The saturation field of the spin-1 XXZ J₁–J₂ chain

Each site n ∈ ℤ has a spin Sₙ of length 1 (ħ = 1), and

H = H₀ − h Sᶻ_total, with H₀ = Σₙ [−(SˣₙSˣₙ₊₁ + SʸₙSʸₙ₊₁) − 2 SᶻₙSᶻₙ₊₁ + SˣₙSˣₙ₊₂ + SʸₙSʸₙ₊₂ + 2 SᶻₙSᶻₙ₊₂].

Bracket h_sat, the least h at which the polarized state is a ground state.

Bounds and percentage ranges are rounded outwards (lower ends down, upper ends up), sometimes with a tiny safety margin. Excesses come from the printed numbers.

The polarized state has ⟨H₀⟩ = −2 × 1 + 2 × 1 = 0 per site. A magnon (one spin lowered by a step) of momentum k costs h + T(k), with T(k) = −2 cos k + 2 cos 2k.

With u = cos k, h + T = h + 4u² − 2u − 2. This is h at k = 0 and h + 4 at k = π. Over all k, the largest root in h occurs at cos k = 1/4. Below it a magnon lowers the energy, so h_sat ≥ h₁ = 2.25, where h + T = 4(u − 0.25)².

For each spin let ν = s − Sᶻ and β = S⁺/√(2s). Then, summing the quadratic form over sites, H = const + β†(h + T)β + V, with

V = Σₙ [−2 νₙνₙ₊₁ + 2 νₙνₙ₊₂ + h νₙ(νₙ − 1)/2].

At h = 2.25, with |A|² = A†A, β†(h + T)β = Σₙ [(1/8) |2S⁺ₙ − S⁺ₙ₊₁ + 2S⁺ₙ₊₂|²]. Magnons attract through νₙνₙ₊₁, so h₁ might not suffice.

N magnons that change H₀ by E prove h_sat ≥ −E/N. A site named twice is lowered twice. On Bloch sums of the magnon pairs S₁S₂, S₁S₄, S₁S₆ and S₁S₈ with momentum π, H₀ changes by [[−4, 2, 0, 0], [2, 0, 2, 0], [0, 2, 0, 2], [0, 0, 2, 0]], with lowest level at most −4.9910, so h_sat ≥ 2.4955, above h₁. Each row below limits the span from the first magnon to the last, in sites, which cramps the larger N.

N | greatest span | states | momentum | mean span | h_sat ≥ | above h₁?
2 | 48 | 49 | π | 1.7 | 2.4999 | yes
3 | 24 | 324 | 0.63π | 7.7 | 2.4217 | yes
4 | 12 | 430 | 0 | 2.2 | 2.5215 | yes
5 | 8 | 378 | 0.29π | 4.9 | 2.3455 | yes
6 | 6 | 216 | π | 5.2 | 2.1569 | no

The four magnons favour S₁S₁S₂S₂ (45%), S₁S₂S₂S₃ (27%) and S₁S₂S₃S₄ (5.0%), with the rest spread over other configurations.

From above, H is the sum of the translates of

K = −(1/2) (Sˣ₁Sˣ₂ + Sʸ₁Sʸ₂ + Sˣ₂Sˣ₃ + Sʸ₂Sʸ₃) − Sᶻ₁Sᶻ₂ − Sᶻ₂Sᶻ₃ + Sˣ₁Sˣ₃ + Sʸ₁Sʸ₃ + 2 Sᶻ₁Sᶻ₃ − h[(1/3) (Sᶻ₁ + Sᶻ₂ + Sᶻ₃)],

whose polarized state lies below all its states with 1, 2, 3 and 4 magnons beyond h ≈ 6.00000, 4.104, 2.739 and 2.052 respectively (no larger number needs more than the highest of these), so h_sat ≤ 6.00001. Longer runs of sites, and added terms that cancel between translates, give these upper bounds:

cluster | equal shares | best terms added | excess over 2.5215 | time
S₁S₂S₃ | 6.00001 | 3.00001 | 19% | 0.05 s
S₁…S₄ | 3.329 | 3.00001 | 19% | 0.1 s
S₁…S₅ | 3.694 | 2.733 | 8.4% | 0.3 s

So 2.5215 ≤ h_sat ≤ 2.733, which exceeds h₁ by 12.0 to 21.5%. The lower bound comes from the row with N = 4 and greatest span 12, and the upper from the row S₁…S₅, by separate certificates that are not printed.

With coupling g on SᶻₙSᶻₙ₊₂, and 2, 3 and 4 magnons kept within spans of only 32, 16 and 10 sites, which can understate or hide their binding:

g | h₁ | reached at | from 2 to 4 magnons | best upper bound on S₁…S₅
1 | 0.25 | cos k = 1/4 | 0.6639 (N = 4) | 0.8137
3 | 4.25 | cos k = 1/4 | 4.4999 (N = 2) | 4.7321
4 | 6.25 | cos k = 1/4 | 6.4999 (N = 2) | 6.7321
6 | 10.25 | cos k = 1/4 | 10.4999 (N = 2) | 10.7321